9 repelling beads joined by 8 springs into a star with arms of 2, 2, 2 and 2 springs

Classical beads a to i move in a plane. Each of the springs ab, bc, cd, cf, ch, de, fg, hi has the energy r²/2, and each of the 36 pairs of beads adds 1/r, r being their distance. Springs can cross. Enclose the lowest energy E₀.

Bounds are rounded outwards (lower ones down, upper ones up), the best c down, and energies in other dimensions up. Unless stated otherwise, gaps come from the printed bounds.

For any w > 0, 1/r ≥ m(w) − wr²/2 with m = (3/2)w^(1/3), and equality at w = 1/r³. Giving each pair a weight w leaves Σ m(w) plus a quadratic form in the positions, with the matrix Ω = L − L(w), where L is the springs' graph Laplacian and L(w) that of the weights. So Ω ⪰ 0 proves E₀ ≥ Σ m(w).

Equal weights. The degrees are 1, 2, 4, 2, 1, 2, 1, 2, 1, and det(λ − L) = λ(λ² − 3λ + 1)³(λ² − 7λ + 9). Its lowest nonzero root, 0.382, must cover the eigenvalue 9w of L(w), so w = 0.04244 (rounded down) and E₀ ≥ 18.83.

Paths. There are 8, 10, 12, 6 pairs at graph distances D = 1, 2, 3, 4. Try w = c/D³. By Cauchy–Schwarz a pair's r² is at most D times the sum of r² along a shortest path, so it loads each spring there by c/D², shared equally among such paths. The loads, divided by c, are
bc cd cf ch: 1 + 4/4 + 6/9 + 3/16 = 2.8542
ab de fg hi: 1 + 1/4 + 3/9 + 3/16 = 1.7708
Loads up to 1 keep Ω ⪰ 0, so c ≈ 0.3504. The unrounded c gives m ≈ 1.0575, 0.5287, 0.3525, 0.2644 and E₀ ≥ 19.56. Testing Ω directly allows c = 0.4715, for 21.59.

Free weights. E is convex in the Gram matrix of the beads, so its minimum in 8 dimensions is easy to find, and its unrounded distances give the best w, here rounded down.
pairs | D | r | w | m | r in 2D
ab de fg hi | 1 | 1.192 | 0.59 | 1.2581 | 1.20
bc cd cf ch | 1 | 1.504 | 0.293 | 0.9963 | 1.51
ac ce cg ci | 2 | 2.696 | 0.051 | 0.5563 | 2.71
bd bf bh df dh fh | 2 | 2.456 | 0.0674 | 0.6104 | 2.14–3.03
ad af ah be bg bi dg di ef eh fi gh | 3 | 3.498 | 0.0233 | 0.4284 | 3.11–4.23
ae ag ai eg ei gi | 4 | 4.403 | 0.0117 | 0.3405 | 3.84–5.43
Ω has the diagonal 0.254, 0.845, 2.624, 0.845, 0.254, 0.845, 0.254, 0.845, 0.254, and exact elimination finds only the positive pivots 0.254, 0.183, 0.482, 0.524, 0.002, 0.393, 0.001, 0.006. So E₀ ≥ 22.08. Weights of 14 digits (<0.01 s) give 22.10, and with the best of 150 descents in 2D,
22.10 ≤ E₀ ≤ 22.38.

Relative to the upper bound, the gap is 16% with equal weights, 13% with paths, 3.5% with the best c and 1.3% with free weights. The relaxed optimum spans 3 dimensions (numerically), with Σx² = 12.7, 12.7, 12.7 along its principal axes. The trial has Σx² = 19.3, 19.3. Of the gap, from unrounded values, under 0.1% is the quadratic form Ω, and the tangents lose over 99.9%, led by the rows of ad (41.4%), bd (37.5%) and ae (20.9%). The best energies found in 1D (28.07) and in 3D (22.11) obey the same bound.